Sums of squares for a spin-½ chain with YXY, YY and Z terms

Each site n ∈ ℤ has a spin ½, with Pauli matrices Xₙ, Yₙ, Zₙ, and

H = Σₙ [YₙXₙ₊₁Yₙ₊₂ − YₙYₙ₊₁ + Zₙ].

Bound the ground-state energy per site, e, by writing H as a constant plus squares.

Bounds are rounded outwards (lower ones down, upper ones up). Gaps come from the printed numbers.

Term by term, e ≥ −3. Anticommuting terms do better: (Y₁X₂Y₃ − Y₁Y₂ + Z₁)² = 3, so e ≥ −√3 ≥ −1.733.

A square A†A has a nonnegative mean, and a Pauli string's lies in [−1, 1]. Write ≃ for equality once summed over translates.
A = 9 + 3Z₂ + 3Z₃ − 5Y₂Y₃ + 3Y₁X₂Y₃ + 3Y₂X₃Y₄ has A†A = 142 + 54Z₂ + 54Z₃ − 90Y₂Y₃ + 18Z₂Z₃ + 54Y₁X₂Y₃ + 54Y₂X₃Y₄ + 18Y₁Z₂Z₃Y₄ ≃ 142 + 108Z₁ − 90Y₁Y₂ + 18Z₁Z₂ + 108Y₁X₂Y₃ + 18Y₁Z₂Z₃Y₄.
B = 9 + 3Z₂ − 3Z₁Z₂ − 5Y₂Y₃ + 2Y₁X₂Y₃ + 4Y₂X₃Y₄ has B†B = 144 − 18Z₁ + 54Z₂ − 54Z₁Z₂ − 90Y₂Y₃ − 12X₁Y₂Y₃ + 36Y₁X₂Y₃ + 72Y₂X₃Y₄ + 16Y₁Z₂Z₃Y₄ ≃ 144 + 36Z₁ − 90Y₁Y₂ − 54Z₁Z₂ − 12X₁Y₂Y₃ + 108Y₁X₂Y₃ + 16Y₁Z₂Z₃Y₄.
C = 2 + Z₂ + Z₁Z₂ − 4iZ₂Y₃ + 4iX₁X₂Y₃ + 7Y₁X₂Y₃ − 3Y₂X₃Y₄ has C†C = 96 + 58Z₁ + 4Z₂ − 56Y₁Y₂ + 4Z₁Z₂ + 6X₁Y₂Y₃ + 28Y₁X₂Y₃ − 12Y₂X₃Y₄ − 42Y₁Z₂Z₃Y₄ ≃ 96 + 62Z₁ − 56Y₁Y₂ + 4Z₁Z₂ + 6X₁Y₂Y₃ + 16Y₁X₂Y₃ − 42Y₁Z₂Z₃Y₄.
The summand of H is then ≃ 0.0064 A†A + 0.0023 B†B + 0.0036 C†C − 1.5856 + 0.0028 Z₁ − 0.0154 Y₁Y₂ − 0.0054 Z₁Z₂ + 0.006 X₁Y₂Y₃ + 0.0028 Y₁X₂Y₃ − 0.0008 Y₁Z₂Z₃Y₄, so e ≥ −1.6188, after subtracting the sizes of the leftover strings.

Matrix-product states of bond dimension χ give e ≤ −1.392 (χ = 2), −1.489 (χ = 4) and −1.491 (χ = 8 to 32). From its unrounded means, the best has ⟨A†A⟩ = 5.2, ⟨B†B⟩ = 14.6 and ⟨C†C⟩ = 11.8. With their weights these contribute 0.033 + 0.034 + 0.042 = 0.109 to its excess of about 0.128 over −1.6188, and the leftover strings the rest. The best product state found has −1.375, which puts the correlation energy at about 0.116. Gaps to −1.491 below are fractions of that.

A semidefinite program finds the best squares built from all strings, of limited length, in a window of sites, with leftover terms of H bounded by their size:

most factors | most sites spanned | window | strings | e ≥ | gap | time
1 | 1 | 4 | 13 | −2.332 | 725% | 0.02 s
1 | 1 | 12 | 37 | −2.311 | 707% | 0.03 s
2 | 2 | 4 | 40 | −1.552 | 53% | 0.04 s
2 | 2 | 10 | 112 | −1.515 | 21% | 0.4 s
2 | 3 | 6 | 100 | −1.509 | 16% | 0.3 s
3 | 3 | 4 | 112 | −1.552 | 53% | 0.2 s
3 | 3 | 6 | 208 | −1.507 | 14% | 2 s
2 | 3 | 10 | 184 | −1.505 | 12% | 3 s

So −1.505 ≤ e ≤ −1.491. The lower bound comes from the row (2, 3, 10), by a separate certificate that is not printed. The row (2, 3, 6) falls from −1.509 to −1.511 when the squares may not use Yₙ anywhere, −1.511 without Xₙ, −1.510 without YₙXₙ₊₁, −1.510 without XₙYₙ₊₁, −1.510 without YₙYₙ₊₁, −1.510 without XₙZₙ₊₁, −1.510 without YₙZₙ₊₁ and −1.510 without ZₙYₙ₊₁. Other strings, which it uses no more than these, were not tested.

uncertified mean | best row's optimum | trial state
YₙXₙ₊₁Yₙ₊₂ | −0.475 | −0.449
YₙYₙ₊₁ | 0.567 | 0.593
Zₙ | −0.462 | −0.449
ZₙZₙ₊₁ | 0.417 | 0.379
XₙYₙ₊₁Yₙ₊₂ | −0.265 | −0.258
YₙZₙ₊₁Zₙ₊₂Yₙ₊₃ | 0.428 | 0.379